Counting the vibrational levels of ⁴⁰Ca–⁴⁰Ar

Let ρ = r/(5.1 Å) > 0 be the scaled separation in ⁴⁰Ca–⁴⁰Ar, and u = 1/ρ. Without rotation, in cm⁻¹,

H = −B d²/dρ² + V, B = 0.03244, V = −70.2u⁶ − 136u⁸ + 154.4u¹⁰.

B belongs to the reduced mass 19.98 daltons. V was fitted to counterpoise-corrected CCSD(T) energies in a diffuse triple-zeta basis from 4.6 to 11.3 Å (rms error 3% of the depth), so its coefficients are not the true long-range constants. The rounded numbers define H, whose continuum starts at 0.

Bound the number N of negative eigenvalues, and the scattering length of this model. All claims are about this model, not about experiment.

Bounds on the scattering length, and figures marked "at least" or "at most", are rounded outwards (lower ones down, upper ones up).

The substitution ψ(ρ) = ρφ(u) turns ⟨H⟩/B into ∫(φ′² + qφ²)du, where bound states have φ(0) = 0, and

q = V/(Bu⁴) ≈ −2164u² − 4192u⁴ + 4760u⁶.

The long tail is now a finite well, since q ≥ 0 beyond u ≈ 1.11615. Bargmann's bound is the integral of u|q| over that well, about 839.62 + 1350.95 − 1433.03 = 757.54, so N ≤ 757.

The curve Au¹⁰ − Cu⁶ is solvable at zero energy, by u·exp(−√(A/B)u⁴/4) times Laguerre polynomials, and gains a level each time C/√(AB) passes 5, 13, 21, …. It lies under V for A = 81 and C = 133.2, as 63 − 136u² + 73.4u⁴ ≥ 0. Then C/√(AB) = 82.17, so N ≤ 10.

By Sturm's oscillation theorem, N is the number of nodes of the solution of φ″ = qφ that decays into the repulsive wall; it need not vanish at u = 0. Enclose q between staircases and integrate from a point beyond which q ≥ 0. The higher staircase, started with φ = 0, raises H and can only lose nodes. The lower one, started with φ′ = 0, can only gain them. On 8 steps of 0.14, with the phase 0.14√(−q) of each step in units of π:

u | q at most | phase | nodes so far | q at least | phase | nodes so far
1.12 to 0.98 | 90 | – | 0 | −1730 | 1.85 | 2
0.98 to 0.84 | −1720 | 1.85 | 2 | −1980 | 1.98 | 4
0.84 to 0.7 | −1500 | 1.73 | 3 | −1950 | 1.97 | 6
0.7 to 0.56 | −940 | 1.37 | 5 | −1510 | 1.73 | 8
0.56 to 0.42 | −480 | 0.98 | 6 | −950 | 1.37 | 9
0.42 to 0.28 | −190 | 0.61 | 6 | −490 | 0.99 | 10
0.28 to 0.14 | −40 | 0.28 | 7 | −200 | 0.63 | 10
0.14 to 0 | 0 | – | 7 | −50 | 0.32 | 11

These staircases give 7 ≤ N ≤ 11. Once the two counts agree, no level crosses zero between the staircases, and the scattering length −5.1φ′(0)/φ(0) Å lies between theirs. Starting from u = 1.3:

steps | N | scattering length (Å) | time
16 | 8 to 10 | no bound | 20 ms
64 | 9 | [−67, 23] | 80 ms
256 | 9 | [2, 13] | 10 ms
1024 | 9 | [6.6, 9.2] | 50 ms
4096 | 9 | [7.63, 8.24] | 200 ms
16384 | 9 | [7.86, 8.02] | 900 ms

So ⁴⁰Ca–⁴⁰Ar has exactly 9 vibrational levels in this model. Bargmann's integral is 84.2 times that, and the solvable curve has 1 too many. The semiclassical count, the integer part of ∫√(−q)du/π + 3/8 = 9.659, is right. Gribakin and Flambaum's estimate of the length is 16.6266(1 − tan 9.1592629π) = 7.536 Å, which is too low by at least 0.32 Å. Some other isotopes, with 16384 steps:

pair | B | semiclassical | N | scattering length (Å)
⁴⁰Ca–³⁶Ar | 0.03424 | 9.41 | 9 | [21.24, 21.37]
⁴⁰Ca–³⁸Ar | 0.03329 | 9.54 | 9 | [14.69, 14.81]
⁴⁴Ca–³⁶Ar | 0.03277 | 9.61 | 9 | [10.77, 10.90]
⁴²Ca–³⁸Ar | 0.03252 | 9.65 | 9 | [8.61, 8.76]

Gaps and ratios use the printed bounds unless stated. Intermediate decimals and uncertified values are each rounded from full precision.